9 repelling beads joined by 11 springs into two beads bridged by strands of 1, 2, 3 and 5 springs

Classical beads a to i move in a plane. Each of the springs ab, ae, bc, bd, bi, cd, ce, cf, fg, gh, hi has the energy r²/2, and each of the 36 pairs of beads adds 1/r, r being their distance. Springs can cross. Enclose the lowest energy E₀.

Bounds are rounded outwards (lower ones down, upper ones up), the best c down, and energies in other dimensions up. Unless stated otherwise, gaps come from the printed bounds.

For any w > 0, 1/r ≥ m(w) − wr²/2 with m = (3/2)w^(1/3), and equality at w = 1/r³. Giving each pair a weight w leaves Σ m(w) plus a quadratic form in the positions, with the matrix Ω = L − L(w), where L is the springs' graph Laplacian and L(w) that of the weights. So Ω ⪰ 0 proves E₀ ≥ Σ m(w).

Equal weights. The degrees are 2, 4, 4, 2, 2, 2, 2, 2, 2, and det(λ − L) = λ(λ⁴ − 9λ³ + 26λ² − 28λ + 9)(λ⁴ − 13λ³ + 58λ² − 104λ + 61). Its lowest nonzero root, 0.5587, must cover the eigenvalue 9w of L(w), so w = 0.06207 (rounded down) and E₀ ≥ 21.38.

Paths. There are 11, 14, 9, 2 pairs at graph distances D = 1, 2, 3, 4. Try w = c/D³. By Cauchy–Schwarz a pair's r² is at most D times the sum of r² along a shortest path, so it loads each spring there by c/D², shared equally among such paths. The loads, divided by c, are
bi cf: 1 + 4/4 + (9/2)/9 + 1/16 = 2.5625
bc: 1 + 3/4 + (5/2)/9 + (2/3)/16 = 2.0694
ab ce: 1 + 3/4 + 2/9 + 1/16 = 2.0347
fg hi: 1 + 2/4 + (7/2)/9 + 1/16 = 1.9514
gh: 1 + 2/4 + (3/2)/9 + (2/3)/16 = 1.7083
bd cd: 1 + 2/4 + 1/9 = 1.6111
ae: 1 + 1/4 + 1/9 + (2/3)/16 = 1.4028
Loads up to 1 keep Ω ⪰ 0, so c ≈ 0.3902. The unrounded c gives m ≈ 1.0961, 0.5481, 0.3654, 0.2740 and E₀ ≥ 23.56. Testing Ω directly allows c = 0.5191, for 25.91.

Free weights. E is convex in the Gram matrix of the beads, so its minimum in 8 dimensions is easy to find, and its unrounded distances give the best w, here rounded down.
pairs | D | r | w | m | r in 2D
ab ce | 1 | 1.343 | 0.413 | 1.1171 | 1.33
ae | 1 | 1.134 | 0.686 | 1.3229 | 1.15
bc | 1 | 1.226 | 0.542 | 1.2230 | 1.45
bd cd | 1 | 1.168 | 0.628 | 1.2845 | 0.91
bi cf | 1 | 1.496 | 0.298 | 1.0019 | 1.57
fg hi | 1 | 1.288 | 0.468 | 1.1646 | 1.34
gh | 1 | 1.236 | 0.529 | 1.2131 | 1.29
ac be | 2 | 1.787 | 0.175 | 0.8390 | 1.86
ad de | 2 | 1.943 | 0.136 | 0.7714 | 1.96
ai ef | 2 | 2.650 | 0.0537 | 0.5659 | 2.87
bf ci | 2 | 2.268 | 0.0857 | 0.6613 | 2.51
bh cg | 2 | 2.539 | 0.0611 | 0.5908 | 2.61
df di | 2 | 2.322 | 0.0798 | 0.6458 | 1.60
fh gi | 2 | 2.141 | 0.101 | 0.6986 | 2.28
af ei | 3 | 3.116 | 0.033 | 0.4811 | 3.36
ah eg | 3 | 3.692 | 0.0198 | 0.4058 | 3.93
bg ch | 3 | 2.821 | 0.0445 | 0.5316 | 2.94
dg dh | 3 | 3.132 | 0.0325 | 0.4787 | 2.15
fi | 3 | 2.369 | 0.0752 | 0.6331 | 2.65
ag eh | 4 | 3.877 | 0.0171 | 0.3864 | 4.12
Ω has the diagonal 0.466, 1.753, 1.753, 0.247, 0.466, 0.806, 0.727, 0.727, 0.806, and exact elimination finds only the positive pivots 0.466, 1.01, 1.63, 0.03, 0.006, 0.167, 0.01, 0.008. So E₀ ≥ 27.64. Weights of 14 digits (<0.01 s) give 27.65, and with the best of 150 descents in 2D,
27.65 ≤ E₀ ≤ 28.27.

Relative to the upper bound, the gap is 24% with equal weights, 17% with paths, 8.3% with the best c and 2.2% with free weights. The relaxed optimum spans 3 dimensions (numerically), with Σx² = 16.2, 4.96, 1.89 along its principal axes. The trial has Σx² = 17.6, 6.07. Of the gap, from unrounded values, 12.4% is the quadratic form Ω, and the tangents lose 87.6%, led by the rows of df (26.5%), bd (24.1%) and dg (20.0%). The best energies found in 1D (33.22) and in 3D (27.66) obey the same bound.